A ground-state bootstrap for a spin-½ chain of period two with XZZ, XXX, ZX and X terms

Each cell n ∈ ℤ has two spins ½, with Pauli matrices (Xₙ, Yₙ, Zₙ) and (X′ₙ, Y′ₙ, Z′ₙ), and

H = Σₙ [X′ₙZₙ₊₁Z′ₙ₊₁ − 2 XₙX′ₙXₙ₊₁ − 0.5 ZₙX′ₙ − X′ₙ].

Without a trial state, bound ⟨X′ₙZₙ₊₁⟩ and the energy per cell, e, in every translation-invariant ground state.

Bounds are rounded outwards (lower ones down, upper ones up). Widths and percentages come from the printed bounds.

A ground state is stationary and no local operator A can lower its energy, so ⟨[H, A]⟩ = 0 and ⟨A†[H, A]⟩ ≥ 0. For example,

[H, Xₙ] = 2i(−0.5YₙX′ₙ + X′ₙ₋₁YₙZ′ₙ),
[H, Zₙ] = 2i(2Xₙ₋₁X′ₙ₋₁Yₙ + 2YₙX′ₙXₙ₊₁),
[H, X′ₙ] = 2i(X′ₙ₋₁ZₙY′ₙ),
[H, Z′ₙ] = 2i(Y′ₙ + 0.5ZₙY′ₙ + 2XₙY′ₙXₙ₊₁ − Y′ₙZₙ₊₁Z′ₙ₊₁).

A semidefinite program over locally translation-invariant density matrices on five spins (ordered 1, 1′, 2, …) gives only ⟨X′ₙZₙ₊₁⟩ ≥ −1. Each line adds one equation, or the real part of one inequality, rescaled and with its strings translated to the origin. It was picked for its gain and brevity, from up to 12 violated ones tried at that step. Its value at the previous optimum and the program's new bound follow.
- A = X₁Y₂: ⟨4X′₁Z₂ + Y₁X′₁Y₂ − X₁X₂X′₂ + 2X₁X′₁X₂Z′₂ − 2X′₁Y₂Z′₂Y₃ + 4X₁Z₂X′₂X₃⟩ = 0 (was −4.00), and now ⟨X′ₙZₙ₊₁⟩ ≥ −0.851.
- A = 2X′₁ + 2iY′₁ + iY′₁Z₂: ⟨10X′₁ + 5Z₁X′₁ + 24X′₁Z₂ − 8X′₁Z′₂ + 20X₁X′₁X₂ + 4Z₁X′₁Z₂ − 28X′₁Z₂Z′₂ + 8X′₁Z₂Z₃ − 8X′₁Z₂Z′₂Z₃⟩ ≥ 0 (was −20.41), and now ⟨X′ₙZₙ₊₁⟩ ≥ −0.782.
- A = Y′₁Z₂: ⟨2Z′₁Z₂ − 2Z′₁Z′₂ + Z₁Z′₁Z₂ + 2X′₁Z₂X′₂Z₃ − 4Y′₁Y₂X′₂X₃⟩ = 0 (was 1.40), and now ⟨X′ₙZₙ₊₁⟩ ≥ −0.763.
- A = X₁Y′₁X₂: ⟨4Z′₁ + 2X₁Z′₁X₂ + X₁Y′₁Y₂X′₂⟩ = 0 (was 1.09), and now ⟨X′ₙZₙ₊₁⟩ ≥ −0.750.

Starting afresh from ⟨X′ₙZₙ₊₁⟩ ≤ 1:
- A = X₁Y₂: ⟨4X′₁Z₂ + Y₁X′₁Y₂ − X₁X₂X′₂ + 2X₁X′₁X₂Z′₂ − 2X′₁Y₂Z′₂Y₃ + 4X₁Z₂X′₂X₃⟩ = 0 (was 4.00), and now ⟨X′ₙZₙ₊₁⟩ ≤ 0.851.
- A = Y′₁Z₂: ⟨2Z′₁Z₂ − 2Z′₁Z′₂ + Z₁Z′₁Z₂ + 2X′₁Z₂X′₂Z₃ − 4Y′₁Y₂X′₂X₃⟩ = 0 (was 1.92), and now ⟨X′ₙZₙ₊₁⟩ ≤ 0.822.
- A = Y′₁X₂ + 2iZ′₁X₂ − Z′₁Y₂: ⟨4X′₁ + 6Z₁X′₁ − 4X′₁Z₂ − 8X₁X₂ + Z₁Z₂ + X′₁X′₂ + 12X₁X′₁X₂ − 2Z₁X′₁Z₂ − 2X′₁Z₂X′₂ − X′₁Z₂Z′₂⟩ ≥ 4 (was −3.75), and now ⟨X′ₙZₙ₊₁⟩ ≤ 0.805.
- A = Z₁Y′₁: ⟨Z′₁ + 2Z₁Z′₁ + 2X′₁X′₂ − 4X₁X′₁Y₂Y′₂ − 2Z₁Z′₁Z₂Z′₂⟩ = 0 (was 1.03), and now ⟨X′ₙZₙ₊₁⟩ ≤ 0.796.

Starting afresh from e ≤ 3.194:
- A = Y′₁ + 2iZ′₁: ⟨4Z₁ − 10X′₁ − 5Z₁X′₁ − 8Z₁Z′₁ + 16X₁X₂ − 20X₁X′₁X₂ + 12X′₁Z₂Z′₂⟩ ≤ −8 (was 49.63), and now e ≤ 0.982.
- A = Y₂ + X′₁Y₂: ⟨Z₁X′₁ − 2Z₁Z′₁ + 4X₁X₂ + 8X₁X′₁X₂ + X′₁Z₂X′₂ − 3X′₁Z₂Z′₂ + 4X′₁X₂X′₂X₃⟩ ≥ 0 (was −13.04), and now e ≤ 0.451.
- A = Y′₁Y₂ + iZ′₁Y₂: ⟨Z₁ − 2X′₁ − 2Z₁X′₁ − 4X₁X′₁X₂ + X′₁Z₂X′₂ + X′₁Z₂Z′₂ + 4X′₁X₂X′₂X₃⟩ ≤ −2 (was 4.87), and now e ≤ 0.112.

The state may be averaged over complex conjugation and over the Pauli strings that commute with H, which settles many equations. With the remaining ones that fit the window (for single strings A within it), and the inequalities of all A on k adjacent spins, the bounds are as follows. Widths are those of e, relative to the estimate |e| ≈ 3.18665 from the trial state below.

spins | k | equations | ⟨X′ₙZₙ₊₁⟩ | e | width / |e| | time
4 | 1 | 4 | −0.802 to 0.799 | −3.221 to 0.001 | 101% | 0.1 s
5 | 2 | 14 | −0.608 to 0.621 | −3.19098 to −0.461 | 86% | 0.4 s
6 | 3 | 89 | −0.103 to 0.224 | −3.190 to −2.274 | 29% | 11 s

A matrix-product state of bond dimension 16 has ⟨X′ₙZₙ₊₁⟩ = 0.1200 and proves e ≤ −3.18665. On five spins:

conditions | ⟨X′ₙZₙ₊₁⟩
equations only | −0.819 to 0.819
equations, k = 1 | −0.663 to 0.674
equations, k = 2 | −0.608 to 0.621
e ≤ −3.18665 only | 0.076 to 0.221
equations, k = 2, e ≤ −3.18665 | 0.111 to 0.150

The interval from commutators, of width 1.229, is 8.5 times wider than the one from the trial energy, of width 0.145. On five spins positivity alone gives e ≥ −3.19334, and commutators raise that to −3.19098, closing about 35% of its gap to −3.18665. Without a trial state, the best bounds are −0.103 ≤ ⟨X′ₙZₙ₊₁⟩ ≤ 0.224 and −3.190 ≤ e ≤ −2.274. They come from the first table's row for six spins. The programs' certificates are not printed.